Lower bounds from smaller clusters, for μ⁺ e⁺ e⁻ e⁻

Four point charges move in continuous three-dimensional space, with H = Σ pᵢ²/2mᵢ + Σᵢ<ⱼ qᵢqⱼ/rᵢⱼ and ħ = 1. Particles 1 to 4 are μ⁺, e⁺, e⁻, e⁻, with charges +1, +1, −1, −1 and masses 206.77, 1, 1, 1 in electron masses, so that energies are in hartree. Only Coulomb forces act, and nothing decays. E is the bottom of the spectrum, at zero total momentum, with identical particles symmetric in space. Labels such as 13 name groups of particles. Bound E by splitting H.

Bounds are rounded outwards (lower ones down, upper ones up). Gaps, and percentages of them, come from the printed numbers.

If H is split into pieces, E is at least the sum of their ground energies. An attraction −g/r with kinetic energy νk²/2, where the momentum k is conjugate to the separation, has the ground energy −g²/(2ν). An isolated pair has ν = 1/mᵢ + 1/mⱼ:
attracting pairs | g | ν | energy alone
13, 14 | 1 | 1/206.77 + 1 | −0.4976
23, 24 | 1 | 2 | −0.25

Drop the repulsions (12, 34) and divide each particle's kinetic energy equally among its attractions. Rounded down, the pairs get ν₁₃ = ν₁₄ = 0.5024; ν₂₃ = ν₂₄ = 1, so E ≥ −½[2 × 1/0.5024 + 2 × 1/1] ≥ −2.9905. Better, particle 1 gives 0.5 to 13 and 0.5 to 14; 2 gives 0.5 to 23 and 0.5 to 24; 3 gives 0.75 to 13 and 0.25 to 23; 4 gives 0.75 to 14 and 0.25 to 24. Then ν₁₃ = ν₁₄ = 0.7524; ν₂₃ = ν₂₄ = 0.75, and E ≥ −½[2 × 1/0.7524 + 2 × 1/0.75] ≥ −2.6625.

At zero total momentum p₁ can be eliminated, and any combination Σcₙpₙ with cⱼ − cᵢ = 1 (and c₁ = 0) is conjugate to the separation of i and j. A semidefinite program picks
k₁₃ = 0.24p₂ + p₃ + 0.05p₄, ν₁₃ = 0.821
k₁₄ = 0.24p₂ + 0.05p₃ + p₄, ν₁₄ = 0.821
k₂₃ = −0.62p₂ + 0.38p₃ − 0.09p₄, ν₂₃ = 1.163
k₂₄ = −0.62p₂ − 0.09p₃ + 0.38p₄, ν₂₄ = 1.163
To three decimals, Σνk² is 0.989p₂² + p₃² + p₄² − 0.004p₂·p₃ − 0.004p₂·p₄ + 0.005p₃·p₄, and twice the kinetic energy is 1.005p₂² + 1.005p₃² + 1.005p₄² + 0.01p₂·p₃ + 0.01p₂·p₄ + 0.01p₃·p₄. Unrounded, the latter minus the former is positive semidefinite. So E ≥ −½[2 × 1/0.821 + 2 × 1/1.163] ≥ −2.0779.

A triple can also keep part of a repulsion. Each takes a positive part of the kinetic form, which fixes its three ν (rounded here, with their shares of the isolated values; the rest of each is spent in triples that lack that pair). Its energy is at least inf (hφ)/φ for its Hamiltonian h and any φ > 0 (Barta). Here log φ is a polynomial of 255 terms in compactified distances, and Bernstein expansions verify the infimum. With optimized shares:
134: potential −0.63/r₁₃ − 0.63/r₁₄ + 0.68/r₃₄, with ν₁₃ = 0.5437 (54%), ν₁₄ = 0.5437 (54%), ν₃₄ = 0.8108 (41%). Its pair 13 alone would have −0.3650, and the triple is above −0.36998.
234: potential −0.36/r₂₃ − 0.36/r₂₄ + 0.32/r₃₄, with ν₂₃ = 0.6680 (33%), ν₂₄ = 0.6680 (33%), ν₃₄ = 0.0276 (1.4%). Its pair 23 alone would have −0.09701, and the triple is above −0.12205.
123 (and likewise 124): potential −0.37/r₁₃ − 0.64/r₂₃ + 0.5/r₁₂, with ν₁₃ = 0.4374 (44%), ν₂₃ = 1.0044 (50%), ν₁₂ = 0.1547 (15%). Its pair 23 alone would have −0.2039, and the triple is above −0.20570.
So E ≥ −0.36998 − 0.12205 − 2 × 0.20570 ≥ −0.9035.

Alternatively, keep all six forces. At each distance R of its nuclei, a hydrogen molecule's electrons lie above the clamped curve W(R), which includes 1/R and is bounded below separately. Let −ε(s) be the resulting lower bound on the nuclear motion sk²/2 + W, so that ε(0) = 1.1746. Let 3 and 4 play the molecule's electrons, with an inverse mass of at least a = 1, and keep only the relative motion of 1 and 2, whose inverse masses, rounded down, add up to ν = 1.004836. Scaling gives s = ν/a ≥ 1, and E ≥ −ε/a = −1.0118/1 ≥ −1.0118. The value ε = 1.0118 isn't set by the well, but is all that is proved about W beyond R = 170.

From above, 200 correlated Gaussians give E ≤ −0.7863, in ball arithmetic. Relative to that energy:
pieces | E ≥ | gap | seconds
pairs, equal shares | −2.9905 | 280% | –
pairs, tuned shares | −2.6625 | 239% | –
pairs, mixed momenta | −2.0779 | 164% | 0.02
triples | −0.9035 | 15% | 61
one hydrogen molecule | −1.0118 | 29% | –
Thus −0.9035 ≤ E ≤ −0.7863, from the row for triples. Triples close 91% of the gap that pairs leave.

The rest is uncertified. The triples' own trial energies add up to −0.8949, so up to about 7.3% of their gap comes from bounding them, and the rest from the splitting. With the repulsions dropped, the best triples would give about −2.00. In the Gaussian state the repulsion is 0.346 (12) and 0.369 (34), or 55% of the pairs' gap of 1.2916. Each triple's mean in that state exceeds its bound. The last column is the loss, relative to |E|, of the best splitting without that triple and its copies.
triple | mean | excess, over all copies | loss without it
134 | −0.33868 | 0.03130 | 29%
234 | −0.08756 | 0.03449 | 14%
123 (×2) | −0.18004 | 0.05132 | 63%

The relaxations' optimal ⟨1/r⟩, beside the Gaussian state's:
pairs | coupling | pairs' optimum | triples' optimum | Gaussians
12 | +1 | dropped | 0.31 | 0.346
13, 14 | −1 | 1.22 | 0.73 | 0.726
23, 24 | −1 | 0.860 | 0.46 | 0.418
34 | +1 | dropped | 0.27 | 0.369